Density-matrix conditions for a seven-site cluster with 10 bonds in the attractive Hubbard model

The seven sites have one orbital each, and the 10 bonds are 1–2–3–4–5, 6–7, 1–4, 2–4, 2–5, 2–7 and 4–6. The Hamiltonian is H = −t Σ hᵢⱼ + U Σ nᵢ↑nᵢ↓, where hᵢⱼ = Σσ (c†ᵢσ cⱼσ + h.c.) hops along a bond. Here t = 1 and U = −6, so energies are in units of t.

We bound E₀, the lowest energy of this finite lattice model with nine electrons and any spin, by minimizing ⟨H⟩ under conditions that every two-electron density matrix obeys. The dual solutions are verified in interval arithmetic.

Bounds are rounded outwards (lower ones down, upper ones up). Gaps, gains and their percentages come from the printed numbers.

The one-electron levels are −3.273, −0.860, 0 (three times), 2 and 2.133, so nine free electrons leave an open shell, with five in the three orbitals at 0. The best determinant found gives E₀ ≤ −27.933 and a Lanczos vector of spin 1/2 over 735 determinants gives E₀ ≤ −28.711, a correlation energy of 0.778.

Averaged over spin rotations and the 12 permutations of the sites that preserve H, the one- and two-electron density matrices have 140 distinct entries, which fix ⟨H⟩ and are tied by ⟨Σnᵢ⟩ = 9 and ⟨c†c(Σnᵢ − 9)⟩ = 0. Condition D asks for ⟨A†A⟩ ≥ 0 for every combination A of products cc, which gives blocks of 28 singlet and 21 triplet pairs. Alone, it lets all 36 electron pairs take the ground state of two electrons with the one-body terms divided by 8. That energy is at least −6.0403 for a singlet and −0.5166 for a triplet, so E₀ ≥ 36×(−6.0403) = −217.4508. This puts 3.96 electrons in one orbital.

Q does the same for c†c†, and G for c†c less a constant, with 49 charge and 49 spin operators. T1 and T2 ask for ⟨A†A + AA†⟩ ≥ 0 with A made of ccc or of c†cc, in which three-electron terms cancel; T2 has 343 spin-½ and 147 spin-3/2 operators. Symmetry splits the blocks further.

conditions | largest block | seconds | E₀ ≥ | gap/correlation energy
DQ | 14 | 0.08 | −73.153 | 5712%
DG | 21 | 0.1 | −30.811 | 270%
DQG | 21 | 0.1 | −30.676 | 253%
DQG + T1 | 40 | 0.3 | −30.591 | 242%
DQG + T2 terms within a bond | 28 | 0.2 | −30.653 | 250%
DQG + T2 terms on any two sites | 55 | 0.3 | −30.520 | 233%
DQG + T1 + T2 | 124 | 1.7 | −30.413 | 219%
DQG at Sᶻ = ½, without the spin average | 41 | 0.6 | −29.176 | 60%

The optima found violate the missing conditions by these lowest eigenvalues, for A with a unit vector of coefficients over distinct products of spin orbitals.

optimum | Q (singlet, triplet) | G (charge, spin) | T1 (spin ½, 3/2) | T2 (spin ½, 3/2)
D | −2.6, −2.6 | −13, −14 | −2.8, −2.8 | −14, −14
DQ | imposed | −1.5, −1.5 | −0.41, −0.35 | −1.5, −1.5
DG | −0.078, −0.043 | imposed | −0.094, −0.059 | −0.14, −0.077
DQG | imposed | imposed | −0.066, −0.057 | −0.10, −0.073
DQG + T1 | imposed | imposed | imposed | −0.048, −0.032

A most violated T2 operator at the DQG optimum has 5%, 54% and 41% of its weight on one, two and three sites. Of the 0.263 that T1 and T2 gain together, T1 alone brings 32% and T2 within bonds 9%. Taking one block out of DQG lowers its unrounded bound by 42.092 for G's spin block, 0.053 for Q's singlets, 0.047 for G's charge block, 0.026 for D's singlets and 0.008 for Q's triplets, and by under 0.001 for D's triplets. Some of the uncertified optimal moments compare with the symmetry-averaged trial state's as follows.

moment | DQ | DQG | all five | trial state
⟨n₁⟩ | 1.344 | 1.557 | 1.575 | 1.734
⟨n₂⟩ | 1.158 | 0.750 | 0.690 | 0.682
⟨n₆⟩ | 1.326 | 1.415 | 1.447 | 1.217
⟨n₁↑n₁↓⟩ | 1.641 | 0.735 | 0.742 | 0.803
⟨n₂↑n₂↓⟩ | 1.804 | 0.292 | 0.254 | 0.187
⟨n₆↑n₆↓⟩ | 1.657 | 0.663 | 0.677 | 0.457
⟨h₁₂⟩ | 0.206 | 0.588 | 0.586 | 0.612
⟨h₂₄⟩ | 0.185 | 0.438 | 0.464 | 0.394
⟨h₂₇⟩ | 0.224 | 0.735 | 0.683 | 0.730
⟨h₆₇⟩ | 0.214 | 0.539 | 0.536 | 1.001
⟨S₁·S₂⟩ | −0.011 | −0.024 | −0.027 | −0.023
⟨S₂·S₄⟩ | −0.010 | −0.017 | −0.019 | −0.005
⟨S₂·S₇⟩ | −0.012 | −0.029 | −0.031 | −0.019
⟨S₆·S₇⟩ | −0.013 | −0.022 | −0.026 | −0.033
natural occupation 4 | 1.363 | 1.700 | 1.701 | 1.803
natural occupation 5 | 1.292 | 1.407 | 1.382 | 1.041
natural occupation 6 | 1.008 | 0.317 | 0.320 | 0.245

As U varies, the first three rungs give these lower bounds.

U | best determinant | trial spin | E₀ ≤ | DQ | DG | DQG | last gap/correlation energy
−4 | −20.897 | 1/2 | −21.466 | −49.542 | −22.725 | −22.598 | 199%
1 | −5.447 | 1/2 | −5.517 | −5.726 | −5.711 | −5.562 | 64%
2 | −2.684 | 1/2 | −2.943 | −3.462 | −3.387 | −3.072 | 50%
4 | 2.568 | 1/2 | 1.823 | 0.798 | 0.670 | 1.534 | 39%
8 | 11.500 | 1/2 | 10.552 | 9.008 | 7.353 | 10.089 | 49%
16 | 27.750 | 1/2 | 27.044 | 25.152 | 18.834 | 26.453 | 84%